Beyond T2 with three-electron density matrices: isothiazole (C₃H₃NS) with C3–H3 at 1.6 Å, (6e, 6o)

The model geometry is planar Cs, with these bond lengths in Å: C1–C2 1.41; C1–C3 1.36; C2–N 1.31; N–S 1.63; C3–S 1.71; C1–H1 1.07; C2–H2 1.08; C3–H3 1.07. Angles: C3–C1–C2 110°, N–C2–C1 116°, H1–C1–C2 125°, H2–C2–C1 125°, H3–C3–C1 129°. From there C3–H3 is set to 1.6 Å, the pieces moving rigidly. H is the Coulomb Hamiltonian of 6 electrons in the 6 natural orbitals of a ¹A′ CASSCF/6-31G solution, with 19 inner orbitals (17 a′, 2 a″) kept full. This finite model is defined by its integrals in double precision, and its lower bounds say nothing about the continuum.

Orbitals (Cs labels; main atomic weights):
1 (a″): π(C–C, C–N); C1 2p 40%, C2 2p 34%
2 (a′): σ(C3–H3); H3 1s 45%, C3 2p 39%
3 (a″): π(C2–N, C1–C3); N 2p 42%, C3 2p 31%
4 (a″): π*(C–N, N–S, C–S, C–C); N 2p 31%, C3 2p 30%, C2 2p 19%
5 (a′): σ*(C3–H3); H3 1s 54%, C3 2p 29%
6 (a″): π*(C–C, C–N); C1 2p 40%, C2 2p 32%

The determinant Φ with occupations |222000⟩ lies at −567.0430 hartree. E is H's lowest singlet eigenvalue, in millihartree (mEh) from there, and −E will be called the correlation energy. How much of the gap that the two-electron conditions leave do the four three-electron conditions close, and which of them matter?

Energy bounds are rounded outwards (lower ones down, upper ones up). The gaps and percentages that follow come from the printed numbers.

⟨H⟩ is linear in the one- and two-electron density matrices (the moments), so its minimum under conditions that every state obeys is a lower bound, here certified in interval arithmetic. The minimizing moments are called the optimum. With annihilators a, occupations n = a†a and their total N, ⟨B†B⟩ ≥ 0 for any linear combination B of monomials aa (D), a†a† (Q) or a†a (G). For aaa (T1) or a†aa (T2), the three-electron terms cancel in ⟨B†B + BB†⟩ ≥ 0. The moments are spin-invariant, and obey the sum rules ⟨X(N − 6)⟩ = ⟨XS_z⟩ = 0 for X = 1 or a†a.

Full CI (95 ¹A′ functions) gives a state Ψ with the leading weights |222000⟩ 0.874, |202020⟩ 0.035, |220200⟩ 0.032, |121101⟩ 0.030, |022002⟩ 0.0083, |022200⟩ 0.0036. Ψ proves E ≤ −98.1507 and is numerically exact, so a lower bound's gap to that is its own slack. With two-electron moments alone:
conditions | E ≥ | gap | gap over −E | seconds
DQG | −104.98 | 6.8293 | 7.0% | 0.09
DQG+T1 | −99.366 | 1.2153 | 1.2% | 0.2
DQG+T1+T2 | −98.3455 | 0.1948 | 0.20% | 0.7

T1 and T2 each ask only that a sum of two squares be positive. With three-electron moments as further unknowns, each square can be held positive alone: ⟨B†B⟩ ≥ 0 for B of type aaa (D3) and a†a†a† (Q3), which add up to T1, and a†aa (E3) and a†a†a (F3), which add up to T2. The sum rules, now also with X = a†a†aa, tie the 20 electron triples to the 15 pairs. The unknowns grow from 204 to 1,579, and the new conditions are matrices of these sizes, by spatial symmetry.
operators | a′ | a″
D3, Q3, spin 1/2 | 34 | 36
D3, Q3, spin 3/2 | 12 | 8
E3, F3, spin 1/2 | 104 | 112
E3, F3, spin 3/2 | 46 | 44

Each line below adds some of them to DQG+T1+T2. An eigenvalue is the least value of a condition's mean square over B with coefficients of norm 1, and the last column has those below −10⁻⁵ of the conditions left out, at the optimum found. That optimum is uncertified. Its three-electron moments do not enter ⟨H⟩ and need not be unique, so one violated inequality can sometimes be mended at no cost, even where the whole condition cannot.
added | E ≥ | gap over −E | share of the DQG+T1+T2 gap closed | seconds | eigenvalues
D3 and Q3 | −98.3397 | 0.19% | 3.0% | 4.0 | E3 −0.0019, F3 −0.0022
E3 | −98.1639 | 0.013% | 93% | 5.4 | Q3 −0.00046, F3 −0.00058
F3 | −98.1645 | 0.014% | 93% | 5.3 | D3 −0.00045, Q3 −0.00001, E3 −0.00057
E3 and F3 | −98.1538 | 0.0032% | 98% | 6.7 | –
all four | −98.1536 | 0.0030% | 99% | 8.1 | –

With D3 and Q3, the optimum violates F3, for example on orbitals 2 [σ(C3–H3)], 3 [π(C2–N, C1–C3)] and 5 [σ*(C3–H3)]. Take B₁ = a†₃↑a†₅↑a₂↓ and B₂ = a†₂↑a†₃↑a₅↓.
rounded mean of | Ψ | optimum
B₁†B₁ = n₂↓(1−n₃↑)(1−n₅↑) = n₂↓ − n₂↓n₃↑ − n₂↓n₅↑ + n₂↓n₃↑n₅↑ | 0.05306 | 0.05352
B₂†B₂ = (1−n₂↑)(1−n₃↑)n₅↓ | 0.00240 | 0.00174
B₁†B₂ = (1−n₃↑)a†₂↑a†₂↓a₅↓a₅↑ | −0.01116 | −0.01063
In the last column the cross term's size exceeds the Cauchy–Schwarz limit √(0.05352×0.00174) = 0.00965. For B = B₁ + 4B₂, ⟨B†B⟩ = 0.05352 + 16×0.00174 − 8×0.01063 = −0.00368, against 0.00218 in Ψ. T2 lets this pass, because the optimum's ⟨BB†⟩ is about 13, which makes up for it. Imposing this 2×2 block alone gives E ≥ −98.3388, closing 0.5% of the gap of that rung.

With F3, the optimum violates E3, for example on orbitals 2 [σ(C3–H3)], 3 [π(C2–N, C1–C3)], 4 [π*(C–N, N–S, C–S, C–C)], 5 [σ*(C3–H3)] and 6 [π*(C–C, C–N)]. Take B₁ = a†₆↓a₂↓a₂↑, B₂ = n₃↓a₃↑, B₃ = a†₆↓a₅↓a₅↑ and B₄ = a†₃↓a₄↓a₄↑.
rounded mean of | Ψ | optimum
B₁†B₁ = n₂↑n₂↓(1−n₆↓) = n₂↑n₂↓ − n₂↑n₂↓n₆↓ | 0.925670 | 0.925635
B₂†B₂ = n₃↑n₃↓ | 0.923415 | 0.923373
B₃†B₃ = n₅↑n₅↓(1−n₆↓) | 0.037271 | 0.037278
B₄†B₄ = (1−n₃↓)n₄↑n₄↓ | 0.035411 | 0.035414
B₁†B₂ = n₃↓a†₂↑a†₂↓a₆↓a₃↑ | 0.000026 | 0.000031
B₁†B₃ = (1−n₆↓)a†₂↑a†₂↓a₅↓a₅↑ | −0.185572 | −0.185593
B₁†B₄ = a†₂↑a†₂↓a₆↓a†₃↓a₄↓a₄↑ = −a†₂↑a†₂↓a†₃↓a₆↓a₄↓a₄↑ | 0.000335 | 0.000292
B₂†B₃ = n₃↓a†₃↑a†₆↓a₅↓a₅↑ | −0.000009 | −0.000026
B₂†B₄ = a†₃↑a†₃↓a₃↓a†₃↓a₄↓a₄↑ = a†₃↑a†₃↓a₄↓a₄↑ | −0.178911 | −0.178914
B₃†B₄ = a†₅↑a†₅↓a₆↓a†₃↓a₄↓a₄↑ = −a†₃↓a†₅↑a†₅↓a₆↓a₄↓a₄↑ | −0.000076 | 0.000215
For B = 3B₁ − B₂ + 15B₃ − 5B₄, the last column gives ⟨B†B⟩ = 9×0.925635 + 0.923373 + 225×0.037278 + 25×0.035414 − 6×0.000031 − 90×0.185593 − 30×0.000292 + 30×0.000026 − 10×0.178914 − 150×0.000215 = −0.005938, against 0.036569 in Ψ. T2 lets this pass, because the optimum's ⟨BB†⟩ is about 29, which makes up for it. Imposing this 4×4 block alone gains next to nothing.

The optima can be compared with Ψ. In this selection, n with no arrow counts both spins, and S is an orbital's spin.
rounded mean of | Ψ | all four | DQG+T1+T2 | DQG
n₁ | 1.938 | 1.938 | 1.937 | 1.930
n₂ | 1.916 | 1.916 | 1.915 | 1.912
n₃ | 1.884 | 1.884 | 1.884 | 1.879
n₄ | 0.116 | 0.116 | 0.116 | 0.121
n₅ | 0.084 | 0.084 | 0.084 | 0.088
n₆ | 0.063 | 0.063 | 0.063 | 0.070
a†₅↑a†₅↓a₂↓a₂↑ | −0.192 | −0.192 | −0.192 | −0.197
a†₄↑a†₄↓a₃↓a₃↑ | −0.179 | −0.179 | −0.179 | −0.181
a†₆↑a†₆↓a₁↓a₁↑ | −0.096 | −0.096 | −0.096 | −0.124
S₁·S₃ | −0.020 | −0.020 | −0.020 | −0.014
S₄·S₆ | −0.020 | −0.020 | −0.020 | −0.014

So −98.1536 ≤ E ≤ −98.1507. The three-electron conditions divide the gap by about 0.1948/0.0029 = 67, for 12 times the run time.